A two-dimensional donor in a magnetic field, with a flux line: moment bounds

In effective atomic units H = ½(p + A)² − 1/r in the continuum plane, with A_φ = 5r + (1/3)/r and no spin. Enclose E, the lowest level that goes as e^(imφ) with m = 0 and vanishes at the origin.

Bounds are rounded outwards (lower ones down, upper ones up). Gaps and percentages come from the printed numbers.

The radial potential is (1/18)/r² − 1/r + 5/3 + 12.5r². Without the charge, the lowest radial function is g = r^(1/3) exp(−2.5r²), at 25/3. Write E = 25/3 − b. Then b > 0, and dropping the r² term gives b ≤ 554/75.

The true radial function ψ is positive, so μⱼ = ∫rʲgψ dr are moments of a positive measure. Testing the equation against rʲg gives (b + 5j)μⱼ₊₁ = μⱼ + ½j(j + 2/3)μⱼ₋₁. From μ₀ = 1,
  μ₁ = 1/b
  μ₂ = (μ₁ + (5/6)μ₀)/(b + 5) = (6 + 5b)/[6b(5 + b)]
  μ₃ = (μ₂ + (8/3)μ₁)/(b + 10) = (86 + 21b)/[6b(5 + b)(10 + b)]
  μ₄ = (μ₃ + (11/2)μ₂)/(b + 15) = (832 + 658b + 55b²)/[12b(5 + b)(10 + b)(15 + b)]
  μ₅ = (μ₄ + (28/3)μ₃)/(b + 20) = (74736 + 24430b + 1341b²)/[36b(5 + b)(10 + b)(15 + b)(20 + b)]
  μ₆ = (μ₅ + (85/6)μ₄)/(b + 25) = (1563872 + 1238180b + 152112b² + 4675b³)/[72b(5 + b)(10 + b)(15 + b)(20 + b)(25 + b)]

So every Hankel determinant of the moments is positive. Each is cleared of positive factors here, and solved within the interval left so far.
  μ₀μ₂ − μ₁²: −6 + b² > 0, so b ≥ 2.4494.
  μ₁μ₃ − μ₂²: 2220 + 510b − 184b² − 25b³ > 0, so b ≤ 3.8646.
  3×3, from μ₀ to μ₄: 288000 − 801000b − 516300b² + 18600b³ + 50210b⁴ + 8017b⁵ + 350b⁶ > 0, so b ≥ 2.9981.
  3×3, from μ₁ to μ₅: 4605588000 + 3174516000b + 341759400b² − 218794200b³ − 77242340b⁴ − 10166278b⁵ − 599105b⁶ − 13050b⁷ > 0, so b ≤ 3.1367.

To illustrate, take b a little off the final result. At b = 3.06, μ₁ to μ₆ are 0.326797, 0.143937, 0.0777486, 0.0481396, 0.0335556 and 0.0255001, and the matrix from μ₀ has pivots 1.00, 0.0371, 0.00203 and −7.4e-4. At b = 3.11, μ₁ to μ₇ are 0.3215434, 0.1424016, 0.07626626, 0.04745858, 0.03285491, 0.02508662 and 0.02060359, and the matrix from μ₁ has pivots 0.322, 0.0132, 5.84e-4 and −0.0012. So both are excluded.

Exact root isolation continues this, with abs(b) taken at the last upper bound:
last moment | degree in b | b ≥ | b ≤ | gap/abs(b) | seconds
μ₂ | 2 | 2.4 | 7.4 | 1.6 | <0.001
μ₃ | 3 | 2.4 | 3.9 | 0.49 | 0.001
μ₄ | 6 | 2.99 | 3.87 | 0.29 | 0.002
μ₅ | 7 | 2.99 | 3.14 | 0.049 | 0.003
μ₆ | 12 | 3.076 | 3.137 | 0.020 | 0.005
μ₇ | 14 | 3.076 | 3.090 | 0.0045 | 0.008
μ₈ | 20 | 3.0846 | 3.0895 | 0.0016 | 0.01
μ₉ | 22 | 3.0846 | 3.0858 | 3.9e-4 | 0.02
μ₁₀ | 30 | 3.08534 | 3.08575 | 1.3e-4 | 0.04
μ₁₁ | 33 | 3.085349 | 3.085444 | 3.1e-5 | 0.05
μ₁₂ | 42 | 3.085412 | 3.085444 | 1.0e-5 | 0.09
μ₁₃ | 45 | 3.0854126 | 3.0854203 | 2.5e-6 | 0.1
μ₁₄ | 56 | 3.0854178 | 3.0854203 | 8.1e-7 | 0.2
So 5.2479130 ≤ E ≤ 5.2479156. First-order theory gives b ≈ √5·Γ(5/6)/Γ(4/3) ≈ 2.827, which understates the binding by 8.4%.